Weighted clusters for the spin-1/2 J–Q model on a modulated square lattice, J = (1, 0.6, 0.8), Q = 2

Spins 1/2 sit on an infinite square lattice with a periodic pattern of couplings. Its 2D cell has six sites (A1, A2, B, C1, C2, D), and B(−1,0) is B shifted by (−1,0) cells. Each cell's twelve bonds form three symmetry classes:
class 1, J₁ = 1: A1–B, A1–B(−1,0), A2–B, A2–B(1,0) (making one-dimensional strands)
class 2, J₂ = 0.6: A1–C1, A1–C1(−1,0), A2–C2, A2–C2(1,0) (making chains)
class 3, J₃ = 0.8: C1–D(0,−1), C1–D(−1,−1), C2–D, C2–D(−1,0) (making one-dimensional strands)
H = Σ J Sᵢ·Sⱼ − Q Σ R counts each bond once, with Q = 2 and ħ = 1. Each cell has a term R on the rings A1–B–A1(1,0)–C1 and A2–B(1,0)–A2(1,0)–C2(1,0). On a ring 1–2–3–4, R = Π₁₂Π₃₄ + Π₁₄Π₂₃, with the singlet projector Πᵢⱼ = 1/4 − Sᵢ·Sⱼ. Bound the ground-state energy per site, e.

Bounds are rounded outwards (lower ones down, upper ones up). Unless stated otherwise, gaps and percentages come from the printed numbers.

Let c₁, c₂, c₃ be the means of ⟨S·S⟩ over each class and r that of ⟨R⟩ over the rings. Then e = (2/3)c₁ + 0.4 c₂ + (8/15)c₃ − (2/3)r. One bond has S·S = −3/4, 1/4 at total spin 0, 1, with levels −0.75, 0.25 in class 1; −0.45, 0.15 in class 2; −0.6, 0.2 in class 3. R lies between 0 and 3/2. Term by term, e ≥ −(2/3) × 0.75 − (2/3) × 0.45 − (2/3) × 0.6 − (1/3) × 3 = −2.2000.

Any state bounds e from above. These repeat a unit along the given cell vectors, perhaps with commuting or disjoint gates on top, so that interval arithmetic can evaluate them on the infinite lattice.
optimized unit | repeated by | e ≤
six unentangled spins | (1,0) (0,1) | −0.7333
one 16-site and one 2-site cluster | (3,0) (1,1) | −0.9965
one 16-site and one 2-site cluster joined by three 4-site and one 2-site gate | (3,0) (1,1) | −1.0566

For Anderson's cluster bound, spread one cell's total couplings, 4 for c₁, 2.4 for c₂, 3.2 for c₃ and −4 for r, over the matching terms in a cluster, to make an operator W. Averaged over its symmetry copies, ⟨W⟩ = 6e in the ground state, so e ≥ λ/6 for its lowest eigenvalue λ. The weights can be tuned, and other terms added with weights that cancel over equivalent places, since neither changes that average. These are six of 48 clusters tried with tuned weights, each the best trade-off of bound and simplicity in its size range, except V, picked as a weaker contrast:
I, a class-2 bond with five of its six neighbours: A1, C1, A1(1,0), B, C1(−1,0), D(−1,−1), B(−1,0)
II, a class-2 bond with its six neighbours and one further site: A1, C1, A1(1,0), B, C1(−1,0), D(−1,−1), B(−1,0), D(0,−1), A1(−1,0)
III, a class-2 bond with its six neighbours and three further sites: A1, C1, A1(1,0), B, C1(−1,0), D(−1,−1), B(−1,0), D(0,−1), A1(−1,0), A2(−1,0), A2
IV, A1 with its four neighbours and eight further sites: A1, B, B(−1,0), A2(−1,0), C1, C1(−1,0), D(−1,−1), A1(1,0), A1(−1,0), A2, A2(−2,0), D(0,−1), D(−2,−1)
V, B with its four neighbours and eight further sites: B, A1, A2, A1(1,0), A2(−1,0), B(1,0), B(−1,0), C1, C2, D, D(−1,0), D(0,−1), D(−1,−1)
VI, a class-1 square with its eight neighbours and four further sites: A1, B, A2(−1,0), B(−1,0), A2, A1(1,0), A1(−1,0), A2(−2,0), B(1,0), B(−2,0), C1, C2, C1(−1,0), C2(−1,0), D(−1,0), D(−1,−1)

The table has certified lower bounds on e, with the number of free weights in brackets. The gap is from a row's best bound to the best trial state's energy, relative to 0.9733, that state's depth below the infinite-temperature energy −1/12.
cluster | sites | bonds by class | equal weights | tuned weights | added pair terms | added four-site terms | gap | seconds
I | 7 | 3+3+2 | −1.5845 | −1.2611 (5) | −1.2550 (8) | −1.2525 (29) | 20% | 0.2
II | 9 | 4+4+3 | −1.3660 | −1.2037 (9) | −1.2003 (19) | −1.1958 (138) | 14% | 19
III | 11 | 7+4+3 | −1.2743 | −1.1702 (12) | −1.1462 (31) | not run | 9.2% | 1
IV | 13 | 8+4+4 | −1.2367 | −1.1479 (5) | −1.1268 (16) | not run | 7.2% | 1
V | 13 | 8+4+4 | −1.2283 | −1.2279 (1) | −1.2133 (2) | not run | 16% | 0.7
VI | 16 | 12+8+4 | −1.2243 | −1.1899 (3) | −1.1848 (8) | not run | 13% | 18
On IV, tuned weights close 49% of the gap from −1.2367 and added pair terms 12%. The 11 sites of III beat the 13 of V by 0.0671.

Number the sites of IV from 1 to 13. Each row's terms share its weight evenly.
for | terms | equal weight | mean in a ground state of that W | tuned weight
c₁ | 1–2, 1–3 | 1 | −0.330 | 3.3
c₁ | 2–4, 3–4 | 1 | −0.237 | 1.2
c₁ | 2–8, 3–9 | 1 | −0.506 | −1.9
c₁ | 2–10, 3–11 | 1 | −0.202 | 1.4
c₂ | 1–5, 1–6 | 1.2 | −0.345 | 3.8
c₂ | 5–8, 6–9 | 1.2 | −0.443 | −1.4
c₃ | 5–7, 6–7 | 1.6 | −0.302 | 1.5
c₃ | 5–12, 6–13 | 1.6 | −0.249 | 1.7
r | 1–2–8–5, 9–3–1–6 | −4 | 1.079 | −4
Equal weights let c₁ be −0.506 on 2–8 but −0.202 on the equivalent 2–10. Tuning gives these two terms the weights −0.95 and 0.70, and both means become −0.341 in a mixture of the tuned W's lowest states. For total Sᶻ = 1/2, 3/2, 5/2, 7/2, 9/2, W's lowest levels are −6.8877, −6.8877, −6.8877, −5.6708, −4.2076, and no other sector goes below the least of them. With these rounded weights, interval Cholesky factorization proves W ≥ −6.8878, so e ≥ −1.1480. The table's −1.1479 comes from a separate certificate, with the weights tuned to seven decimals.

That optimum still tells apart operators that the lattice makes equivalent. Added terms equalize the sets (a), (b) and (c) in turn, each the best of up to four tried, using three of the eleven further free weights.
set | added terms | mean just before its turn | weight
(a) | S·S on 1–12, 1–13 | 0.149 | −0.9
(a) | S·S on 7–8, 7–9 | 0.214 | 0.9
(b) | S·S on 1–8, 1–9 | 0.178 | −0.64
(b) | S·S on 4–10, 4–11 | 0.236 | 0.64
(c) | S·S on 1–7 | 0.172 | −0.51
(c) | S·S on 8–12, 9–13 | 0.212 | 0.51
The nine earlier weights are now 3.13, 1.31, −1.95, 1.51, 3.55, −1.15, 1.53, 1.67, −4. With this rounding, W ≥ −6.7925, so e ≥ −1.1321, a gain of 0.0159. With unrounded weights, the three steps bring 51%, 37% and 12% of the gain. The table's −1.1268 comes from a separate certificate, with all 16 free weights tuned to seven decimals.

The best lower bound is the table's entry for IV with added pair terms, whose certificate isn't printed. So −1.1268 ≤ e ≤ −1.0566, which is 0.3233 to 0.3935 below the unentangled state's −0.7333. Diagonalizing 18 sites with periods (3,0) (0,1) gives an uncertified −1.1089.
uncertified mean | optimum of cluster IV | best trial state | difference × coefficient in e
c₁ | −0.3312 | −0.3214 | 0.0065
c₂ | −0.3465 | −0.3492 | −0.0011
c₃ | −0.3298 | −0.2712 | 0.0313
r | 0.8872 | 0.8370 | 0.0335
The last column adds up to 0.0702, which is cluster IV's gap.

Retuning cluster IV, without added terms, at other values of Q gives these bounds, beside its uncertified means:
Q | e ≥ | c₁ | c₂ | c₃ | r
0.5 | −0.7099 | −0.35 | −0.33 | −0.38 | 0.83
1 | −0.8522 | −0.35 | −0.34 | −0.36 | 0.87
1.5 | −0.9989 | −0.34 | −0.35 | −0.35 | 0.89
2.5 | −1.2983 | −0.34 | −0.35 | −0.33 | 0.91
3 | −1.4497 | −0.34 | −0.35 | −0.33 | 0.91
4 | −1.7543 | −0.33 | −0.35 | −0.32 | 0.92
Used as a trial state at another Q, the original ground state has energy e + (−(1/3)r)(Q − 2), which can't be below that row's bound. Since e ≤ −1.0566, Q = 4 gives r ≤ (−1.7543 + 1.0566)/(−2/3) ≤ 1.047 and Q = 0.5 gives r ≥ (−0.7099 + 1.0566)/0.5 ≥ 0.693.